Ground-state energy of a 1:2 mixture of point ions with Z = 1 and 2 in 3 dimensions

Classical point ions of the species P and Q, with charges Z = 1 and 2, fill space in the proportions 1:2. The pair energy is Z_i Z_j/r. A rigid background of charge density −1 neutralizes them, so a formula unit takes the volume 5. Bound E₀, the infimum of the energy per formula unit PQ₂ over all periodic arrangements, with any cell.

Bounds are rounded outwards (lower ones down, upper ones up). Gaps and other differences come from the printed bounds.

Spread each charge over a ball of radius a. That can only lower the repulsions, and the smeared system's field energy is nonnegative. Undoing the self-energy and the change in the background's attraction leaves −3Z²/(5a) − 2πZa²/5 per particle (Onsager, Lieb and Narnhofer). With one radius for all, the best volume is ΣZ²/ΣZ = 9/5, so a = 0.7546 and E₀ ≥ −10.734 (bounds use the unrounded a). It's better to let each cover just the background that it neutralizes, which gives −0.9Z²/a:
species | a | bound per particle | number
P | 0.62035 | −1.45080 | 1
Q | 0.78159 | −4.60598 | 2
The sum is E₀ ≥ −10.6628.

Neutral crystals can coexist as thick slabs, and their energies add. The table gives Ewald energies per particle. It has the pure crystals and the best compounds tried (overall or for this composition), whose free parameters are tuned within a range.
formula | structure type | if unmixed | change | value, at most
P | bcc | – | – | −1.444230
Q | bcc | – | – | −4.585146
PQ | CsCl | −3.014688 | −0.00043 | −3.015121
PQ₂ | MoSi₂ (c/a = 3.38) | −3.538174 | −0.00038 | −3.538551
PQ₂ | AlB₂ (c/a = 0.61) | −3.538174 | 0.044 | −3.493938
PQ₂ | fluorite | −3.538174 | 0.075 | −3.462812
P₂Q | MgCu₂ | −2.491202 | −0.0052 | −2.496429
P₂Q | MoSi₂ (c/a = 2.98) | −2.491202 | 0.0017 | −2.489548
The lowest combination with the right composition is (3/2) Q + (1/2) P₂Q, with E ≤ −10.6223. Here P₂Q is Fd-3m (origin choice 1) with a = 3.175, Q at (0, 0, 0), P at (5/8, 5/8, 5/8). This state is 0.0405 above the better smearing bound. Overlaps account (from unrounded values) for 1.5% (P–P), 0.9% (P–Q) and 28.9% (Q–Q), and field energy for the rest.

More generally, replace each pair energy by a smooth h_ij(r) that is no larger. If the matrix of Fourier transforms ĥ_ij(k) is positive semidefinite, the sum of h over all pairs and self-pairs is a sum of squares over k, so keeping k = 0 alone gives E₀ ≥ [Σ n_i n_j ∫(h_ij − v_ij)/5 − Σ n_i h_ii(0)]/2, where n = 1, 2 and v_ij is the true pair energy. A semidefinite program takes h_ij as a Gaussian-smoothed pair energy plus a polynomial in r² times a Gaussian, and interval arithmetic verifies it. Its dual is the relaxed optimum, a set of neighbour shells (uncertified, and counted only above 0.02 neighbours) that no crystal need have. The uniform balls aren't among these functions, which is why a low degree can do worse. The table has the nearest shell of each kind of pair. Gaps are relative to the size of the upper bound.
method | P around P | Q around P | Q around Q | lower bound | gap | seconds (per Gaussian width)
one radius | – | – | – | −10.734 | 1.1% | –
own radii | – | – | – | −10.6628 | 0.38% | –
degree 3 | 12.4 at 1.17 | 2.73 at 1.33 | 16.5 at 1.50 | −10.6904 | 0.64% | 0.3
degree 7 | 2.11 at 1.14 | 8.99 at 1.29 | 10.3 at 1.45 | −10.6473 | 0.24% | 0.4
degree 15 | 0.98 at 1.13 | 9.66 at 1.29 | 9.82 at 1.44 | −10.6443 | 0.21% | 0.9
degree 25 | 0.8 at 1.13 | 9.78 at 1.29 | 9.77 at 1.44 | −10.6441 | 0.21% | 1.9
So −10.6441 ≤ E₀ ≤ −10.6223. For comparison, Q has 8 Q around Q at 1.37; P₂Q has 6 P around P at 1.12, 6 Q around P at 1.32 and 4 Q around Q at 1.37.

Do the species mix? For one species with Z = 1 at density 1, the same method proves an energy ε of at least −1.44811 per particle. By scaling, a fully separated state, whatever its crystals, has E ≥ Σ n Z^(5/3) ε ≥ −10.6431, and the pure crystals above give E ≤ −10.6145. No trial state here is below −10.6431, so the bounds only show that mixing saves at most 0.0296 per formula unit.